Temple and Schur bounds for Ni₅ as a four-armed star

All 5 sites are Ni²⁺ (s = 1). H = Σ J Sᵢ·Sⱼ over 4 bonds (model values, cm⁻¹):
J = 12 on 1–3
J = 10 on 1–2, 1–5
J = 8 on 1–4
Bound E(S), the lowest energy of total spin S, and find the ground state's spin.

Bounds are rounded outwards (lower ones down, upper ones up), and the squared elements w and the terms of Schur's sum are rounded up. Errors and differences come from the printed numbers.

With S(…) summing spins, H is H₀ = 10 S₁·S(2,3,4,5) plus V = 2 S₁·S₃ − 2 S₁·S₄. If S(2,5), S(2,4,5) and S(2,3,4,5) have spins a, b and c, H₀ has Kambe's levels ε = −5 c(c+1) + 5 S(S+1) − 10. Piece by piece,
  2 S₁·S₃ ≥ −2×1×(1 + 1) = −4
  −2 S₁·S₄ ≥ −2×1×1 = −2
So V ≥ −4 − 2 = −6.

By Weyl, a sector's nth level is at least its nth ε − 6; ρ is this bound for n = 2. Its first Kambe state has ⟨H⟩ = η ≥ E, where each bond of V adds J × projection factors × the dot product of the groups it joins. V's squared elements w to other states follow from 6j symbols, and only nonzero ones are listed. Temple gives E ≥ η − Σw/(ρ − η) if η < ρ. The Schur complement gives E ≥ L if L < ρ and Σ w/(ε − 6 − L) ≤ η − L.

S = 3, 10 multiplets: (a, b, c) = (2, 3, 4) at ε = −50, (1, 2, 3) at −10, (2, 2, 3) at −10, (2, 3, 3) at −10, …
  η = −50 + 2×(1/4)×(−5) − 2×(1/4)×(−5) = −50, and ρ = −16.
  To (2, 2, 3) at −10: w = 2²×9/14 < 2.5715
  To (2, 3, 3) at −10: w = (3×2 + 2)²×9/112 < 5.1429
  Temple: E ≥ −50 − 7.7144/34 ≥ −50.227.
  Schur: L = −50.226 works, as 2.5715/34.226 + 5.1429/34.226 ≤ 0.07514 + 0.15027 = 0.22541 ≤ 0.226.

S = 2, 15 multiplets: (a, b, c) = (1, 2, 3) at ε = −40, (2, 2, 3) at −40, (2, 3, 3) at −40, (0, 1, 2) at −10, …
  η = −40 + 2×(1/3)×(−4) − 2×(1/3)×(−4) = −40. The lowest ε is degenerate, so Weyl's E ≥ −46 stands.

Diagonalization certifies −50.192966 ≤ E(3) ≤ −50.192965. Errors from that upper end, relative to η − E ≈ −50 + 50.192965 = 0.192965, with Schur and Ritz keeping the lowest Kambe states exactly:
  Weyl: ≥ −56 (3009%)
  Temple: ≥ −50.227 (18%)
  1 state: ≥ −50.226 (17%), ≤ −50 (100%)
  4 states: ≥ −50.193060 (0.049%), ≤ −50.1919 (0.55%)
With the true second level, about −10.707, in place of ρ, Temple's formula would give −50 − 7.7144/39.293 ≈ −50.1963, an error of 1.7%.

For other spins Weyl gives E(1) ≥ −36 from (0, 1, 2), E(0) ≥ −26 from (1, 0, 1), E(4) ≥ −16 from (2, 3, 4), and no less for the rest. So S = 3 is lowest, by between −46 + 50.192965 = 4.192965 and −40 + 50.192966 = 10.192966 cm⁻¹.